Forces and potentials from energy bounds for ¹A₁g and ³E₁u in H₇⁵⁺ (centred hexagon, R = 3 bohr)

Two electrons move in the continuum around fixed nuclei: H(2), H(3), H(4), H(5), H(6) and H(7) go round a regular hexagon, at a distance R from H(1) at its centre, where R = 3. In atomic units Ĥ = h₁ + h₂ + 1/r₁₂, with h = −∇²/2 − 1/r_H(1) − 1/r_H(2) − 1/r_H(3) − 1/r_H(4) − 1/r_H(5) − 1/r_H(6) − 1/r_H(7). Energies omit the nuclear repulsion, 12·1/3 + 6·1/5.196 + 3·1/6 ≈ 5.655. The point group is D6h, with H(1) at (0, 0, 0) and H(2) at (3.00, 0, 0) and the others placed by symmetry. In each of the sectors ¹A₁g (totally symmetric) and ³E₁u (transforming like x), the levels are E₀ ≤ E₁ ≤ …, with each multiplet counted once. What does an enclosure of E₀ prove about the exact state?

Bounds are rounded outwards (lower ones and ρ down, upper ones up), and the factor 2λ + 2c − s is rounded up. Relative widths come from the printed numbers.

Certified lower bounds on the levels of h include −2.5274 (1a₁g), −2.1754 (1e₁u), −2.0046 (2a₁g) and −1.9282 (1e₂g). Their sums bound the levels of Ĥ, as the repulsion is positive. Bazley's projection, 1/r₁₂ ≥ (Q r₁₂ Q)⁻¹ with Q spanned by the pairs of 25 orbitals, restores part of it:

sector | some low configurations without repulsion | Bazley's E₀ ≥ | Bazley's E₁ ≥
¹A₁g | (1a₁g)² −5.0548, 1a₁g 2a₁g −4.5320, (1e₁u)² −4.3508 | −4.5910 | −4.1152
³E₁u | 1a₁g 1e₁u −4.7028, 1e₁u 2a₁g −4.1800, 1e₁u 1e₂g −4.1036 | −4.4005 | −3.9148

A normalized ψ of K correlated Gaussians has λ = ⟨Ĥ⟩ and r = (Ĥ − λ)ψ. Even with half its kinetic energy, h is certified to stay above −3.6. So with T the electrons' kinetic energy and any s > 0, Ĥ + c ≥ (T + s)/2 for c = 7.2 + s/2. Given ρ ≤ E₁ and μ ≥ ⟨r|(Ĥ + c)⁻¹|r⟩, the weighted Temple inequality bounds λ − E₀ by ε = μ(ρ + c)/(ρ − λ). Where Bazley's bound on E₀ is closer, ε is the distance to that. The part χ of ψ orthogonal to the exact state lies above ρ and has ⟨χ|Ĥ − E₀|χ⟩ ≤ ε, so ‖χ‖² ≤ b = ε/(ρ − λ) and ⟨χ|T|χ⟩ ≤ τ = 2ε + (2λ + 2c − s)b. By hydrogen's inequality ⟨χ|1/r|χ⟩ ≤ ‖χ‖‖∇χ‖, its 1/r₁₂ is at most √(bτ), and its Σ1/r over both electrons twice that. For an operator A ≥ 0, √⟨A⟩ obeys the triangle inequality, so the exact mean lies between the two values (√⟨ψ|A|ψ⟩ ± √⟨χ|A|χ⟩)², once the larger is divided by 1 − b. Each step is rounded outwards, with μ covering the rounding of λ, and each ± has one more unit in its last digit for the rounding of the root before it. Each Σ1/r is averaged over equivalent centres.

¹A₁g has ρ = −4.116, s = 1 and c = 7.7. Some smaller bases give:

K | λ | μ | ε | b | τ | √(T in ψ) ± √τ | exact T
16 | −4.5753 | 0.00352 | 0.0157 | 0.0342 | 0.211 | 0.899 ± 0.461 | [0.1, 2.0]
32 | −4.57660 | 0.000592 | 0.00461 | 0.0101 | 0.0623 | 0.900 ± 0.251 | [0.42, 1.34]
64 | −4.576810 | 6.65×10⁻⁵ | 0.000518 | 0.00113 | 0.00697 | 0.9006 ± 0.0836 | [0.66, 0.97]

At K = 128 (120 s), λ = −4.5768331 and μ = 6.83×10⁻⁶. Rounding up, ε = 0.0000532, b = 0.0000532/0.4608331 = 0.000116, τ = 2·0.0000532 + 5.25·0.000116 = 0.000716 and √(bτ) = 0.000289.

A | mean in ψ | its root ± √(bound in χ) | exact mean | relative width
T | 0.81122 | 0.9007 ± 0.0269 | [0.763, 0.861] | 12%
1/r₁₂ | 0.39021 | 0.6247 ± 0.0171 | [0.369, 0.412] | 11%
Σ1/r_H(1) | 1.45902 | 1.2079 ± 0.0242 | [1.40, 1.52] | 8.2%
Σ1/r_H(2) | 0.71987 | 0.8485 ± 0.0242 | [0.679, 0.762] | 12%

³E₁u has ρ = −3.915, s = 1 and c = 7.7. Some smaller bases give:

K | λ | μ | ε | b | τ | √(T in ψ) ± √τ | exact T
16 | −4.3942 | 0.00486 | 0.0063 | 0.0132 | 0.0868 | 0.994 ± 0.296 | [0.4, 1.7]
32 | −4.39597 | 0.000905 | 0.00453 | 0.00942 | 0.0620 | 0.996 ± 0.250 | [0.5, 1.6]
64 | −4.39629 | 0.000137 | 0.00108 | 0.00225 | 0.0148 | 0.996 ± 0.123 | [0.76, 1.26]

At K = 128 (110 s), λ = −4.396339 and μ = 1.92×10⁻⁵. Rounding up, ε = 0.000151, b = 0.000151/0.481339 = 0.000314, τ = 2·0.000151 + 5.61·0.000314 = 0.00207 and √(bτ) = 0.000807.

A | mean in ψ | its root ± √(bound in χ) | exact mean | relative width
T | 0.99255 | 0.9963 ± 0.0456 | [0.90, 1.09] | 19%
1/r₁₂ | 0.28690 | 0.5356 ± 0.0286 | [0.257, 0.319] | 22%
Σ1/r_H(1) | 1.21269 | 1.1012 ± 0.0403 | [1.12, 1.31] | 16%
Σ1/r_H(2) | 0.74385 | 0.8625 ± 0.0403 | [0.67, 0.82] | 20%

The total energy E is E₀ ∈ [λ − ε, λ] plus the centres' own [5.6547, 5.6548]. The virial theorem gives the force on a uniform stretch, −R dE/dR = E + ⟨T⟩:

state | E | E + ⟨T⟩ | dE/dR | the frame tends to
¹A₁g | [1.0778, 1.0780] | [1.8408, 1.9390] | [−0.647, −0.613] | expand
³E₁u | [1.2582, 1.2585] | [2.1582, 2.3485] | [−0.783, −0.719] | expand

The exact means are ordered (with overlapping ones in braces) as follows.
T: ¹A₁g < ³E₁u
1/r₁₂: ³E₁u < ¹A₁g
Σ1/r_H(1): ³E₁u < ¹A₁g
Σ1/r_H(2): {³E₁u, ¹A₁g}